Sturmian bounds for HeH₅⁶⁺ as a piece of the face-centred cubic lattice

Nuclei 1–6, of charges 1, 1, 2, 1, 1, 1, are fixed at (0,1,1), (1,0,1), (1,1,0), (1,1,2), (2,1,1) and (3,2,1), in units of 1/√2. An electron in ℝ³, at distances r₁, …, r₆ from them, has H = −½Δ − 1/r₁ − 1/r₂ − 2/r₃ − 1/r₄ − 1/r₅ − 1/r₆ in atomic units. We enclose its ground energy E.

Bounds are rounded outwards (lower ones down, upper ones up), and the ratios Mv/v up for E's lower bound and down for its upper one. Gaps and percentages of −E come from the printed bounds.

The point group is C₁, and no two sites are equivalent. The table gives the distances Rᵢⱼ, the potential of the other charges Zⱼ, and ⟨H⟩ (rounded up) in each nucleus's own 1s orbital. Distances, overlaps and matrices are shown rounded, but used unrounded.
site | to 1 | to 2 | to 3 | to 4 | to 5 | to 6 | Σ Zⱼ/Rᵢⱼ | 1s energy
1 | 0 | 1 | 1 | 1 | 1.41 | 2.24 | 5.15 | −4.45
2 | 1 | 0 | 1 | 1 | 1 | 2 | 5.50 | −4.61
3 | 1 | 1 | 0 | 1.41 | 1 | 1.73 | 4.28 | −6.10
4 | 1 | 1 | 1.41 | 0 | 1 | 1.73 | 4.99 | −4.42
5 | 1.41 | 1 | 1 | 1 | 0 | 1 | 5.71 | −4.75
6 | 2.24 | 2 | 1.73 | 1.73 | 1 | 0 | 3.68 | −3.71
Site 3 gives E ≤ −6.10, and merging all 7 units of charge gives E ≥ −24.5.

In the inner product of −½Δ + k²/2, k/rᵢ = Σₙ Pᵢₙ/n, where Pᵢₙ projects on the n² Sturmians of shell n about site i (hydrogen orbitals, all with exponent k). So H ≥ −k²/2 exactly when K = Σ ZᵢPᵢₙ/n is at most k (Birman–Schwinger). Past shell N, replacing 1/n by 1/(N+1) raises K and gives a lower bound on E, while replacing it by 0 gives an upper bound. As Σₙ Pᵢₙ = 1, either leaves a finite matrix.

For N = 1, K ≤ 3.5 + ½Σ ZᵢPᵢ₁, and that sum's nonzero eigenvalues are those of Mᵢⱼ = S(Rᵢⱼ)Zⱼ, with the overlap S(R) = (1+kR)e^(−kR). For a positive v, the top one lies between the least and greatest (Mv)ᵢ/vᵢ (Collatz–Wielandt). At k = 4.6, S(1) = 0.056, S(1.41) = 0.011, S(1.73) = 0.0031, S(2) = 0.0010 and the rest are under 0.0005. Here are M and a v:
M | 1 | 2 | 3 | 4 | 5 | 6 | v | Mv/v
1 | 1 | 0.056 | 0.113 | 0.056 | 0.011 | <0.001 | 1 | 1.237
2 | 0.056 | 1 | 0.113 | 0.056 | 0.056 | 0.001 | 1 | 1.283
3 | 0.056 | 0.056 | 2 | 0.011 | 0.056 | 0.003 | 1 | 2.184
4 | 0.056 | 0.056 | 0.022 | 1 | 0.056 | 0.003 | 1 | 1.195
5 | 0.011 | 0.056 | 0.113 | 0.056 | 1 | 0.056 | 1 | 1.293
6 | <0.001 | 0.001 | 0.006 | 0.003 | 0.056 | 1 | 1 | 1.068
So K ≤ 3.5 + 2.184/2 ≤ 4.6, and E ≥ −10.58.
For the upper bound, K ≥ Σ ZᵢPᵢ₁. At k = 2.55, S(1) = 0.277, S(1.41) = 0.125, S(1.73) = 0.065, S(2) = 0.037 and S(2.24) = 0.022. Here are M and a v:
M | 1 | 2 | 3 | 4 | 5 | 6 | v | Mv/v
1 | 1 | 0.277 | 0.554 | 0.277 | 0.125 | 0.022 | 7 | 2.736
2 | 0.277 | 1 | 0.554 | 0.277 | 0.277 | 0.037 | 8 | 2.642
3 | 0.277 | 0.277 | 2 | 0.125 | 0.277 | 0.065 | 13 | 2.563
4 | 0.277 | 0.277 | 0.250 | 1 | 0.277 | 0.065 | 6 | 2.637
5 | 0.125 | 0.277 | 0.554 | 0.277 | 1 | 0.277 | 8 | 2.599
6 | 0.022 | 0.037 | 0.131 | 0.065 | 0.277 | 1 | 3 | 2.588
So K reaches 2.563 ≥ 2.55, and E ≤ −3.25125.

More shells, with k tuned, give these bounds in interval arithmetic.
N | functions | tail 7/(N+1) | lower | upper | gap/(−E) | time
1 | 6 | 7/2 | −10.2 | −3.3 | 103% | 20 ms
2 | 30 | 7/3 | −7.38 | −5.11 | 34% | 20 ms
3 | 84 | 7/4 | −6.88 | −6.15 | 11% | 30 ms
4 | 180 | 7/5 | −6.77 | −6.48 | 4.3% | 50 ms
6 | 546 | 1 | −6.711 | −6.644 | 1.0% | 0.2 s
8 | 1224 | 7/9 | −6.699 | −6.668 | 0.46% | 1.3 s
9 | 1710 | 7/10 | −6.696 | −6.673 | 0.34% | 2.5 s
From N = 6 to 9 the gap falls like N^−2.6. The upper bound passes site 3's −6.10 by N = 3. An uncertified Ritz calculation in 303 Gaussians gives −6.687.

A cut only misprices the weight beyond it. Here, uncertified, are the N = 9 trial state's weights ⟨Pᵢₙ⟩ in percent, the Gaussians' ⟨1/rᵢ⟩ = −∂E/∂Zᵢ, and the same derivative of the N = 2 lower bound.
site | n=1 | 2 | 3 | 4 | 5 | 6 | n>6 | ⟨1/rᵢ⟩ | at N=2
1 | 14.1 | 37.5 | 35.6 | 8.3 | 1.7 | 0.7 | 2.1 | 1.14 | 1.32
2 | 20.1 | 42.8 | 29.1 | 3.7 | 1.7 | 0.7 | 1.9 | 1.27 | 1.38
3 | 51.4 | 33.4 | 13.1 | 1.4 | 0.3 | 0.1 | 0.3 | 1.78 | 2.78
4 | 9.3 | 28.9 | 37.0 | 15.9 | 3.3 | 1.9 | 3.7 | 0.991 | 1.17
5 | 20.2 | 39.9 | 30.0 | 5.6 | 1.7 | 0.7 | 1.9 | 1.25 | 1.34
6 | 0.8 | 6.2 | 21.8 | 34.7 | 22.7 | 6.2 | 7.6 | 0.630 | 1.04
So ⟨−½Δ⟩ ≈ −6.687 + 1.14 + 1.27 + 2×1.78 + 0.991 + 1.25 + 0.630 ≈ 2.2. Cutting only some sites from 6 shells to 2 drops the lower bound from −6.711 to −6.943 for {6} (3.5% of −E), −6.800 for {4} (1.3%), −6.758 for {1} (0.70%), −6.752 for {5} (0.61%), −6.748 for {2} (0.55%) and −6.726 for {3} (0.22%).

Multiplying every length by t, at N = 6, with the nuclear repulsion U ≥ 16.80/t:
t | E | gap/(−E) | E + U at least
0.25 | [−14.955, −14.936] | 0.13% | 52.2
0.5 | [−10.437, −10.408] | 0.28% | 23.1
0.75 | [−8.118, −8.074] | 0.54% | 14.2
1 | [−6.711, −6.644] | 1.0% | 10.0
1.25 | [−5.78, −5.67] | 1.9% | 7.66
1.5 | [−5.14, −4.97] | 3.4% | 6.06
2 | [−4.38, −4.02] | 9.0% | 4.02
E rises with t (Lieb–Simon), so each row's lower bound holds out to the next, starting from −24.5 at t = 0. That keeps E + U above He⁺'s −2 for all t ≤ 2.